Closed-walk bounds for the Kitaev model on a 1/4-depleted square lattice, K = (2, 3)

Spins 1/2, with their three Pauli matrices Γ, sit on an infinite square lattice with 1/4 of its sites removed. Its 2D cell has three sites (A1, A2, B), and A2(1,0) is A2 shifted by (1,0) cells. Each cell's four bonds form two symmetry classes:
class 1, K₁ = 2: A1–A2, A1–A2(1,0) (making chains)
class 2, K₂ = 3: A1–B(0,−1), A2–B (making three-site paths)
A site uses a different Γ for each of its bonds in H = Σ K ΓᵢΓⱼ. Bound the ground-state energy per site, e, without assuming a flux sector.

Bounds are rounded outwards (lower ones down, upper ones up). Gaps come from the printed bounds.

Kitaev's mapping turns H into free Majorana fermions with conserved bond signs uᵢⱼ = −uⱼᵢ = ±1. For the best signs, e = −⟨|ε|⟩/2, averaged over the eigenvalues ε of Mᵢⱼ = iKuᵢⱼ. Row sums show |ε| ≤ 7. The moments μₙ = ⟨εⁿ⟩ count closed walks, and odd loops cancel against their reverses. Let w₁, w₂ be the mean product of iu around these loops, from −1 (π flux) to 1:
w₁: A1–A2–B–A1(0,1)–A2(1,1)–A1(1,1)–B(1,0)–A2(1,0), one octagon a cell
w₂: A1–A2–B–A1(0,1)–A2(1,1)–A1(1,1)–A2(2,1)–A1(2,1)–B(2,0)–A2(2,0)–A1(1,0)–A2(1,0), one dodecagon a cell
With ΣK² = 17 at A1 and 18 at B,
  μ₂ = 52/3
  μ₄ = 472
  μ₆ = 44032/3
  μ₈ = 1466912/3 + 6912w₁
  μ₁₀ = 16996224 + 743040w₁
  μ₁₂ = 607915840 + 52513920w₁ + 165888w₂

Cauchy–Schwarz gives e ≥ −√μ₂/2 ≥ −2.0817. An even polynomial that touches t = |ε| from above at 5/2 and 11/2 uses more:
  940775 + 242124t² − 5552t⁴ + 64t⁶ − 901120t = (2t − 5)²(2t − 11)²(311 + 64t + 4t²) ≥ 0.
Averaging gives 901120⟨|ε|⟩ ≤ 10369189/3 for any flux. So e ≥ −10369189/5406720 > −1.9179.

For a trial sector, take u = 1 along each bond as listed, but −1 on A2(0,1)–B(0,1), repeated by (1,1) and (1,−1). Then w₁ = −1 and w₂ = 1, and this sector has μ₄ = 472 and μ₆ = 44032/3. Hölder's inequality gives e ≤ −√(μ₂³/μ₄)/2 ≤ −1.6608, and polynomials under |ε| of degree 8, 12, 16, 20 and 60 give −1.8087, −1.8459, −1.8643, −1.8706 and −1.8790. An uncertified band sum is −1.8796.

Any even polynomial above |ε| on [0, 7] bounds e from below once every loop is given its worst flux. A linear program picks one of each degree, and Sturm's theorem checks it. The last two columns describe the uncertified optimum, and like the gap they use the loop relations.
degree | loop types | e ≥ | with loop relations | relative gap to −1.8790 | touches at t | w₁, w₂
2 | 0 | −2.0817 | −2.0817 | 11% | 4.2 | –
4 | 0 | −1.9852 | −1.9852 | 5.7% | 3.5, 7.0 | –
6 | 0 | −1.9167 | −1.9167 | 2.0% | 2.4, 5.7 | –
8 | 1 | −1.9075 | −1.9075 | 1.5% | 2.2, 5.4, 7.0 | −1
10 | 1 | −1.8898 | −1.8898 | 0.57% | 1.6, 4.0, 5.9 | −1
12 | 2 | −1.8889 | −1.8879 | 0.47% | 1.6, 3.9, 5.8, 7.0 | −1, 1
14 | 3 | −1.8851 | −1.8851 | 0.32% | 1.4, 3.5, 4.9, 5.9 | −1, 1
16 | 5 | −1.8846 | −1.8844 | 0.29% | 1.4, 3.3, 4.6, 5.9, 7.0 | −1, 1
18 | 8 | −1.8840 | −1.8830 | 0.21% | 1.3, 2.8, 4.1, 5.6, 6.0 | −0.99, 1
20 | 16 | −1.8837 | −1.8826 | 0.19% | 1.2, 2.5, 3.9, 5.4, 5.9, 7.0 | −1, 1
Two loops of type 1 merge into one of type 2, whose sign is their product. That relation requires −2w₁ − w₂ ≤ 1. Without the relations, the optimum at degree 12 has w₁ = −1 and w₂ = −1, which makes the left side 3.

The best lower bound is the table's entry for degree 20 with loop relations, from a separate polynomial that isn't printed. So −1.8826 ≤ e ≤ −1.8790. At degree 20 with the loop relations, w₁ ≥ −0.72 would force e ≥ −1.8788, so over 86% of those octagons have π flux; and w₂ ≤ 0.48 would force e ≥ −1.8789, so over 74% of those dodecagons have zero flux.